A donor in a prolate valley and a magnetic field

The masses along x, y and z are 1, 1 and 2. In effective atomic units H = ½(p_x + A_x)² + ½(p_y + A_y)² + 0.25p_z² − 1/r, with A = 0.1(−y, x, 0) for a field B = 0.2. Enclose E, the second level with L_z = m = −2 and odd parity under z → −z, in the 3D continuum.

Bounds are rounded outwards (lower ones down, upper ones up). Gaps and percentages come from the printed numbers.

Without the attraction the spectrum starts at E₀ = 0.1, the lowest Landau level.

Lowering every inverse mass to 0.5 and dropping the harmonic term leaves a Coulomb level with n = 5, so E ≥ −1/(2·0.5·5²) − 0.2 ≥ −0.24000.

To prove E ≥ ε, show that H − ε has at most one negative eigenvalue. For a share t of the kinetic energy, write H − ε = [t(p² + λ²)/2 − 1/r] + W. The bracket is diagonal in the Sturmians, which are Coulomb functions with the common exponent λ and ⟨1/r⟩ = 1. Its entries are tλn − 1, with n = radial nodes + ℓ + 1, so only the first few are negative. W is a sum of squares ‖Xψ‖². Projecting each Xψ on a few Sturmians can only lower it, and leaves a finite matrix (Bazley–Fox).

Take t = 0.5, λ = 0.26 and ε = −0.06691, so that W = 0.25|p_x − ip_y − 0.1i(x − iy)|² + 0.0025(x² + y²) + 0.00001 in this sector, where |X|² means X†X. Drop the last term, which is positive. Let c₁ to c₈ be ψ's coefficients on (nℓ) = 4f, 5f, 6f, 6h, 7f, 7h, 8f, 8h. The bracket is nonnegative on all others, and on these it gives
  −0.48c₁² − 0.35c₂² − 0.22c₃² − 0.22c₄² − 0.09c₅² − 0.09c₆² + 0.04c₇² + 0.04c₈².
Projected on n ≤ 6, the term in |p_x − ip_y − 0.1i(x − iy)|² adds
  6.397(c₁ − 1.280c₂ + 0.6927c₃ − 0.5880c₄ − 0.1567c₅ + 0.1836c₆ + 0.009929c₇ − 0.01079c₈)²
  + 8.153(c₂ − 1.663c₃ + 0.2361c₄ + 0.9619c₅ − 0.6443c₆ − 0.1866c₇ + 0.2028c₈)².
The term in x² + y² adds
  8.534(c₁ − (3√2/4)c₂ + (1/2)c₃ − (√5/5)c₄ − (√30/60)c₅ + (√15/30)c₆)²
  + 11.73(c₂ − √2 c₃ + (4√10/55)c₄ + (√15/5)c₅ − (√30/11)c₆ − 0.1557c₇ + 0.1693c₈)²
  + 6.096(c₃ − 1.351c₅ + (2√330/75)c₇)²
  + 6.983(c₄ − (41√3/90)c₆ + (√78/45)c₈)²
  + 1.878(c₅ − (2√11/11)c₇)²
  + 4.808(c₆ − (√26/13)c₈)².
The sum has the diagonal 14.5, 39.6, 57.1, 11.8, 27.7, 15.7, 2.72, 1.72. Eliminating c₈ down to c₁ gives the pivots 1.72, 2.50, 0.987, 2.87, 1.51, 1.36, −0.930, 4.23. With only one negative pivot, E ≥ −0.06691.

Now every square is projected on n ≤ N + 1 and ℓ ≤ max ℓ + 1. The upper bound is Rayleigh–Ritz's on n ≤ N, with its own λ, and both are checked in interval arithmetic.
N | max ℓ | functions | λ | t | lower | upper | gap/binding | seconds, given λ
5 | 4 | 2 | 0.85 | 0.15 | 0.000 | 0.18 | 2.4 | 0.04
6 | 5 | 4 | 0.75 | 0.15 | 0.012 | 0.057 | 0.59 | 0.05
8 | 7 | 9 | 0.75 | 0.13 | 0.0218 | 0.0338 | 0.16 | 0.06
10 | 9 | 16 | 0.75 | 0.13 | 0.02371 | 0.0277 | 0.053 | 0.04
13 | 12 | 30 | 1 | 0.094 | 0.024203 | 0.02489 | 0.0091 | 0.05
17 | 16 | 56 | 1 | 0.094 | 0.0242945 | 0.024346 | 6.8e-4 | 0.07
23 | 20 | 108 | 1.2 | 0.074 | 0.02429929 | 0.0243023 | 4.0e-5 | 0.08
31 | 24 | 198 | 1.5 | 0.053 | 0.024299517 | 0.02429970 | 2.4e-6 | 0.1
43 | 30 | 378 | 2 | 0.032 | 0.0242995280 | 0.0242995309 | 3.8e-8 | 0.4
The binding energy obeys 0.0757004691 ≤ E₀ − E ≤ 0.0757004720, and relative gaps use its lower end. The earlier lower bounds fall short of the best upper one by 349% (heaviest mass) and 120% (the worked projection).

At N = 23 and ε = 0.02429929, W = 0.463|p_x − ip_y − 0.1i(x − iy)|² + 0.00037(x² + y²) + 0.213p_z² + 0.00022071. Without the term in |p_x − ip_y − 0.1i(x − iy)|², the bound is −0.045; without x² + y², the bound is 0.013; without p_z², the bound is −0.041.

Keeping only the lowest angular momenta, at N = 23 and the same λ, with t searched afresh:
max ℓ | its weight in ψ at N = 43 (uncertified) | lower | upper
3 | 0.2796 | −0.008 | 0.14
5 | 0.4964 | 0.0143 | 0.044
7 | 0.1699 | 0.0229 | 0.0303
9 | 0.0423 | 0.02395 | 0.0262
11 | 0.0093 | 0.024217 | 0.02484

The best Ritz function's moments (uncertified) are ⟨1/r⟩ ≈ 0.111, ⟨x² + y²⟩ ≈ 28.0, ⟨z²⟩ ≈ 86.6, ⟨p_x² + p_y²⟩ ≈ 0.324 and ⟨p_z²⟩ ≈ 0.134.

Other levels, bounded the same way:
sector | level | lower | upper | level − E ≥ | ≤
m = 0, even in z | 1 | −0.613254 | −0.613245 | −0.637554 | −0.637544
m = 0, odd in z | 1 | −0.157274 | −0.157271 | −0.181574 | −0.181570
m = −1, even in z | 1 | −0.174176 | −0.174173 | −0.198476 | −0.198472
m = −2, odd in z | 1 | −0.032898 | −0.032896 | −0.057198 | −0.057195

Varying B:
B | E₀ | binding at least | at most
0.06 | 0.03 | 0.054526 | 0.054530
0.14 | 0.07 | 0.068807 | 0.068809
0.2 | 0.1 | 0.075700 | 0.075701
0.28 | 0.14 | 0.082628 | 0.082629